Low levels of the cubic soft-core Coulomb potential, bounded by tangent power laws

In the continuum in three dimensions, H = −½∇² + V(r) in atomic units, with V(r) = −1/(r³ + 125)^(1/3). A level (n,ℓ) has n radial nodes and angular momentum ℓ. Bound (0,0), (0,1), (1,0), (1,1), (0,3), (1,2), (0,4), (2,1) and (3,0), with errors relative to each level's binding energy.

Bounds are rounded outwards (lower ones down, upper ones up). Errors and gaps come from the printed numbers.

Here V′ = r²/(125 + r³)^(4/3) is positive, and V″ = 2r(1 − 2r³/(125 + r³))/(125 + r³)^(4/3). If V is a convex function of h(r), each tangent c + a h lies below V and bounds every level from below, by min–max. Concavity gives upper bounds. Any contact radius t is valid. The tables round the best t, and give the tangent's a and c, the level in the potential a h, and the bound that results. Errors are measured from the middle of the node count's intervals, in the last table.

For h = −1/r, rV″ + 2V′ = 4r²(1 − r³/(125 + r³))/(125 + r³)^(4/3) is positive, so V is convex in h. Then a = t⁴/(125 + t³)^(4/3) and c = (t³/(125 + t³) − 1)/(125 + t³)^(1/3). The Coulomb levels give E ≥ c − 0.5a²/N², with N = n + ℓ + 1. This is best where t³V′ = t⁵/(125 + t³)^(4/3) equals N².
level | N | t | a | c | level of a h | lower | error
(0,0) | 1 | 4.1 | 0.2517 | −0.1114 | −0.0317 | −0.144 | 19%
(0,1) | 2 | 6.5 | 0.6064 | −0.04247 | −0.04597 | −0.0885 | 13%
(1,0) | 2 | 6.5 | 0.6064 | −0.04247 | −0.04597 | −0.0885 | 51%
(1,1) | 3 | 10.4 | 0.86893 | −0.00928 | −0.04195 | −0.0513 | 25%
(0,3) | 4 | 16.6 | 0.964692 | −0.0015881 | −0.0290822 | −0.03068 | 1.8%
(1,2) | 4 | 16.6 | 0.9647 | −0.00159 | −0.02908 | −0.0307 | 9.1%
(0,4) | 5 | 25 | 0.989432 | −0.0003166 | −0.0195795 | −0.019897 | 0.46%
(2,1) | 4 | 16.6 | 0.9647 | −0.00159 | −0.02908 | −0.0307 | 23%
(3,0) | 4 | 16.6 | 0.9647 | −0.00159 | −0.02908 | −0.0307 | 46%

For h = r³, rV″ − 2V′ = −4r⁵/(125 + r³)^(7/3) is negative, so V is concave in h. Then a = 1/(3(125 + t³)^(4/3)) and c = −(1 + t³/(3(125 + t³)))/(125 + t³)^(1/3). By scaling, E ≤ c + 0.5ε(2a)^(2/5), where ε is a node-count bound for −∇² + r³.
level | ε | t | a | c | level of a h | upper | error
(0,0) | 3.4506 | 5.5 | 0.0001726 | −0.1795 | 0.0711 | −0.108 | 11%
(0,1) | 6.1919 | 8.6 | 0.00004797 | −0.14004 | 0.07649 | −0.0635 | 19%
(1,0) | 9.5221 | 14.7 | 6.780×10⁻⁶ | −0.08870 | 0.05378 | −0.0349 | 40%
(1,1) | 12.759 | 23 | 1.17503×10⁻⁶ | −0.05763 | 0.03575 | −0.0218 | 47%
(0,3) | 12.274 | 22 | 1.401×10⁻⁶ | −0.06020 | 0.03689 | −0.0233 | 23%
(1,2) | 16.098 | 34 | 2.484×10⁻⁷ | −0.03914 | 0.02422 | −0.0149 | 47%
(0,4) | 15.536 | 32 | 3.163×10⁻⁷ | −0.04157 | 0.02575 | −0.0158 | 20%
(2,1) | 19.918 | 48 | 6.270×10⁻⁸ | −0.02776 | 0.01728 | −0.0104 | 58%
(3,0) | 23.746 | 64 | 1.986×10⁻⁸ | −0.02083 | 0.01301 | −0.0078 | 63%

A validated node count gives the true levels. They are shown with the gap between the best bounds above, the uncertified mean radius, and the local power 1 + rV″/V′ there:
level | E between | envelope gap | ⟨r⟩ | power
(0,0) | −0.1209 and −0.1208 | 30% | 5.33 | 0.81
(0,1) | −0.07816 and −0.07815 | 32% | 8.35 | −0.29
(1,0) | −0.05844 and −0.05843 | 92% | 12.2 | −0.74
(1,1) | −0.04098 and −0.04097 | 72% | 17.1 | −0.90
(0,3) | −0.030132 and −0.030131 | 24% | 19.0 | −0.93
(1,2) | −0.02815 and −0.02814 | 56% | 23.7 | −0.96
(0,4) | −0.0198057 and −0.0198056 | 21% | 28.0 | −0.98
(2,1) | −0.02491 and −0.02490 | 82% | 28.9 | −0.98
(3,0) | −0.02106 and −0.02105 | 109% | 35.3 | −0.99

Of the eight steps between these levels in order of energy, the envelopes prove (0,0) < (0,1). Convexity in −1/r itself (Baumgartner–Grosse–Martin) puts (1,0) above (0,1), (1,2) above (0,3), (2,1) above (1,2) and (3,0) above (2,1), in fact by 0.020, 0.0020, 0.0032 and 0.0039.